A sum of squares for two coupled anharmonic coordinates

(a) A particle in two dimensions has H = −∇² + V with V = x⁴/4 + y⁴/2 − 2xy + 9y² (ħ²/2m = 1). E₀ is its lowest energy. Enclose E₀ between a sum of squares and a Gaussian.
(b) As in (a), with V = x⁴/4 + 4y⁴ − 2xy + 9y².
(c) As in (a), with V = x⁴/4 + 9y⁴ − 2xy + 9y².

Bounds are rounded outwards (lower ones down, upper ones up). Gaps and percentages come from the rounded numbers as printed.

(a) For any real vector field W, H = ΣAᵢ†Aᵢ + U with Aᵢ = ∂ᵢ + Wᵢ and U = V + div W − |W|². So E₀ ≥ min U.

W = (x/2, y/2) has div W = 1 and |W|² = x²/4 + y²/4, so
  U = x⁴/4 + y⁴/2 − x²/4 − 2xy + 35y²/4 + 1
    = (1/4)(x² − 2y²/3 − 7/6)² + (7/18)(y² + 1/28)² + x²y²/3 + (1/3)(x − 3y)² + 16y²/3 + 443/672
and E₀ ≥ 443/672 > 0.659.

W = (x/2, 5y/2) has div W = 3 and |W|² = x²/4 + 25y²/4, so
  U = x⁴/4 + y⁴/2 − x²/4 − 2xy + 11y²/4 + 3
    = (1/4)(x² − y² − 1)² + (1/4)(y² − 1/2)² + (1/2)(xy − 1/2)² + (1/4)(x − 3y)² + y²/4 + 41/16
and E₀ ≥ 41/16 > 2.562.

Upper bound. Let ψ² be Gaussian with covariance C = [[α, κ], [κ, β]] and mean 0, so that its kinetic energy is tr C⁻¹/4. Here ⟨V⟩ = 3α²/4 + 3β²/2 − 2κ + 9β. With α = 2/3, β = 1/6 and κ = 1/15, E₀ ≤ (25/64 + 25/16) + (1/3 + 1/24 − 2/15 + 3/2) = 3547/960 < 3.695.

So 2.562 ≤ E₀ ≤ 3.695, a gap of 31% of the zero-point energy (3.67). Numerically (uncertified) E₀ ≈ 3.6597. On the same scale the lower bounds 0.659 and 2.562 miss it by 82% and 30%, and the upper by 0.96%.

(b) W = (x/2, y/2) has div W = 1 and |W|² = x²/4 + y²/4, so
  U = x⁴/4 + 4y⁴ − x²/4 − 2xy + 35y²/4 + 1
    = (1/4)(x² − 2y² − 7/6)² + 3(y² − 1/8)² + x²y² + (1/3)(x − 3y)² + 16y²/3 + 353/576
and E₀ ≥ 353/576 > 0.612.

W = (x/2, 3y) has div W = 7/2 and |W|² = x²/4 + 9y², so
  U = x⁴/4 + 4y⁴ − x²/4 − 2xy + 7/2
    = (1/4)(x² − 3/2)² + 4(y² − 1/4)² + (1/2)(x − 2y)² + 43/16
and E₀ ≥ 43/16 > 2.687.

W = (5x/8 − y/4, 13y/4 − x/4) has div W = 31/8 and |W|² = 29x²/64 − 31xy/16 + 85y²/8, so
  U = x⁴/4 + 4y⁴ − 29x²/64 − xy/16 − 13y²/8 + 31/8
    = (1/4)(x² − y²/2 − 29/32)² + (63/16)(y² − 79/336)² + (1/4)(xy − 1/8)² + 6179/1792
and E₀ ≥ 6179/1792 > 3.448.

Upper bound. Here ⟨V⟩ = 3α²/4 + 12β² − 2κ + 9β. With α = 3/5, β = 3/20 and κ = 1/25, E₀ ≤ (375/884 + 375/221) + (27/100 + 27/100 − 2/25 + 27/20) = 21719/5525 < 3.932.

So 3.448 ≤ E₀ ≤ 3.932, a gap of 12% of the zero-point energy (3.92). Numerically (uncertified) E₀ ≈ 3.9054. On the same scale the lower bounds 0.612, 2.687 and 3.448 miss it by 84%, 31% and 12%, and the upper by 0.68%.

(c) W = (x, y) has div W = 2 and |W|² = x² + y², so
  U = x⁴/4 + 9y⁴ − x² − 2xy + 8y² + 2
    = (1/4)(x² − 4y² − 2)² + 5y⁴ + 2(xy − 1/2)² + 4y² + 1/2
and E₀ ≥ 1/2 = 0.5.

W = (x/2, 3y) has div W = 7/2 and |W|² = x²/4 + 9y², so
  U = x⁴/4 + 9y⁴ − x²/4 − 2xy + 7/2
    = (1/4)(x² − 3y² − 1)² + (27/4)(y² − 5/27)² + (3/2)(xy − 1/3)² + (1/4)(x − 2y)² + 77/27
and E₀ ≥ 77/27 > 2.85.

W = (x/2 − y/4, 7y/2 − x/4) has div W = 4 and |W|² = 5x²/16 − 2xy + 197y²/16, so
  U = x⁴/4 + 9y⁴ − 5x²/16 − 53y²/16 + 4
    = (1/4)(x² − 5/8)² + 9(y² − 19/96)² + y²/4 + 3635/1024
and E₀ ≥ 3635/1024 > 3.54.

Upper bound. Here ⟨V⟩ = 3α²/4 + 27β² − 2κ + 9β. With α = 1/2, β = 1/8 and κ = 1/40, E₀ ≤ (50/99 + 200/99) + (3/16 + 27/64 − 1/20 + 9/8) < 4.21.

So 3.54 ≤ E₀ ≤ 4.21, a gap of 16% of the zero-point energy (4.18). Numerically (uncertified) E₀ ≈ 4.171. On the same scale the lower bounds 0.50, 2.85 and 3.54 miss it by 88%, 32% and 15%, and the upper by 0.93%.